Weighted cluster bounds for the two-orbital Kanamori model on the square lattice at n = 6/5

Spin-½ electrons move on an infinite two-dimensional lattice. Each site i also has a second orbital, labelled i′. The bond vectors, in the lattice basis, are (1,0), (0,1). Each site has four bonds.

  H = Σ_bonds [−t T_ij − t′ T_i′j′] + Σ_sites [U d_i + U₂ d_i′ + ε′ n_i′ + U′ n_i n_i′ − J_H(2 S_i·S_i′ + (1/2) n_i n_i′ − P_ii′)],

with T_ij = Σ_σ (c†_iσ c_jσ + h.c.), n_i = n_i↑ + n_i↓, d_i = n_i↑ n_i↓, S_i the spin at i and P_ij = c†_i↑ c†_i↓ c_j↓ c_j↑ + h.c. Here t = 1, t′ = 0.2, U = 8, U₂ = 8, ε′ = 2, U′ = 4 and J_H = 2. There are n = 6/5 electrons per site, and e is the ground-state energy per site. How well do clusters of 2 to 4 sites bound e from below?

Bounds are rounded outwards (lower ones down, upper ones up), and levels are rounded down unless marked “about”. Unless stated otherwise, gaps and percentages come from the printed numbers.

Single bonds. Sharing each site's terms equally among its bonds writes H as a sum of two-site operators h.
  2 per cell: h = −T_12 − 0.2 T_1′2′ + 2(d_1 + d_1′ + d_2 + d_2′) + 0.75(n_1 n_1′ + n_2 n_2′) − (S_1·S_1′ + S_2·S_2′) + 0.5(P_11′ + P_22′) + 0.5(n_1′ + n_2′). With N = 0 to 8 electrons the lowest levels are 0, −1, −1.2528, −0.3009, 0.9699, 4, 8.75 − 0.05√601 ≥ 7.5242, 11.5 and 16.
A bond holds N = 12/5 on average, and the cheapest mixture has N = 2 and 3, with weights 3/5 and 2/5, so e ≥ 2 × [3/5 × (−1.2528) + 2/5 × (−0.3009)] ≥ −1.7441.

Upper bounds come from trial states. Uncorrelated sites, filled at random so as to minimize just the on-site terms, have energy 0.8. A Hartree–Fock state (local spins up to 0.45 per orbital, a net spin of 0.13 per site) gives e ≤ 0.3141. Separate strips holding 4/5 of the bonds, in matrix-product states of bond dimension 120, give e ≤ 0.3137. A gap is the distance from a lower bound to 0.3137, relative to the energy 0.8 − 0.3137 = 0.4863 gained over the uncorrelated sites.

Anderson's clusters. Averaging a ground state over the lattice's symmetries keeps its energy and gives equivalent terms equal means. So if a cluster operator h has the same total coefficient, for each type of term, as one cell of H − μ Σ (n_i + n_i′), then e − 1.2μ = ⟨h⟩, which is at least the lowest level λ of h over all sectors of particle number and Sᶻ. Each bound has its own best μ, and a cluster's means refer to a mixture of the lowest states of h with the right density. The table gives the lower bound on e when each total is shared equally, and when the shares are optimized. Sites are named by position, so 10 is the site at (1,0).
row | sites | shape | bonds | largest sector | equal weights | optimized | gap | seconds
(a) | 00 01 10 | path | 2 | 400 | −0.9016 | −0.7659 | 222% | 0.5
(b) | 00 01 10 11 | 4-ring | 4 | 4900 | −0.3468 | −0.3468 | 136% | 2
(c) | 00 01 02 11 | star | 3 | 4900 | −0.6235 | −0.3793 | 143% | 10

Number the sites as listed, from 1. Row (a) has bonds 12 13. In its certificate, at μ = 3.58, h is the sum over rows of the coefficient times the average of the operators.
operators | equal share | mean at equal shares (uncertified) | optimized coefficient, rounded
d_i, total 8:
  d_1 | 1/3 | 0.14 | 6.02
  d_2, d_3 | 2/3 | 0.09 | 1.98
d_i′, total 8:
  d_1′ | 1/3 | 0.002 | 0.36
  d_2′, d_3′ | 2/3 | 0.002 | 7.64
n_i n_i′, total 3:
  n_1 n_1′ | 1/3 | 0.18 | 2.01
  n_2 n_2′, n_3 n_3′ | 2/3 | 0.18 | 0.99
S_i·S_i′, total −4:
  S_1·S_1′ | 1/3 | 0.02 | −2.78
  S_2·S_2′, S_3·S_3′ | 2/3 | 0.04 | −1.22
P_ii′, total 2:
  P_11′ | 1/3 | −0.03 | 0.4
  P_22′, P_33′ | 2/3 | −0.03 | 1.6
n_i′, total −1.58:
  n_1′ | 1/3 | 0.21 | −1.2
  n_2′, n_3′ | 2/3 | 0.20 | −0.38
n_i, total −3.58:
  n_1 | 1/3 | 0.99 | −2.92
  n_2, n_3 | 2/3 | 1.00 | −0.66
The terms that leave no choice add −2(T_12 + T_13)/2 − 0.4(T_1′2′ + T_1′3′)/2.
With 0, 1, 2, … electrons the lowest levels are about 0.00, −3.54, −4.90, −5.061, −5.062, −4.88, −4.47, −3.35, −2.11, 0.96, 5.58, 10.22, 17.68. The proved minimum gives e ≥ −5.0624 + 3.58 × 1.2 = −0.7664. A separate certificate, not shown, has less rounded coefficients, and its own minimum over all particle numbers gives −0.7659. Equal weights let ⟨d_1⟩ exceed ⟨d_2⟩ by 0.05, and the optimum brings both to about 0.11.

Reweighting (a) gains 0.1357, or 11% of its gap at equal weights. By the unrounded bounds of separate runs, reweighting only d_i with d_i′ gives 10% of that gain, only S_i·S_i′ gives 4%, only n_i′ with n_i gives under 1%, only P_ii′ gives under 1% and only n_i n_i′ gives under 1%. Reweighting all but d_i with d_i′ gives 15%, all but S_i·S_i′ gives 92%, all but n_i′ with n_i gives 23%, all but P_ii′ gives over 99% and all but n_i n_i′ gives 83%.

The gap 1.0796 of (a) splits among the terms of H by the difference of their uncertified means:
term | coefficient per site | mean in the bound | in the best trial state | part of the gap
T_ij | −2 | 1.170 | 0.383 | 1.574
T_i′j′ | −0.4 | 0.423 | 0.186 | 0.095
d_i | 8 | 0.110 | 0.046 | −0.512
d_i′ | 8 | 0.002 | 0.001 | −0.008
n_i n_i′ | 3 | 0.190 | 0.189 | −0.003
S_i·S_i′ | −4 | 0.033 | 0.042 | −0.036
P_ii′ | 2 | −0.029 | −0.013 | 0.032
n_i′ | 2 | 0.233 | 0.202 | −0.062

Result: −0.3468 ≤ e ≤ 0.3137, a gap of 136%. The lower bound comes from row (b), by a separate certificate that is not shown.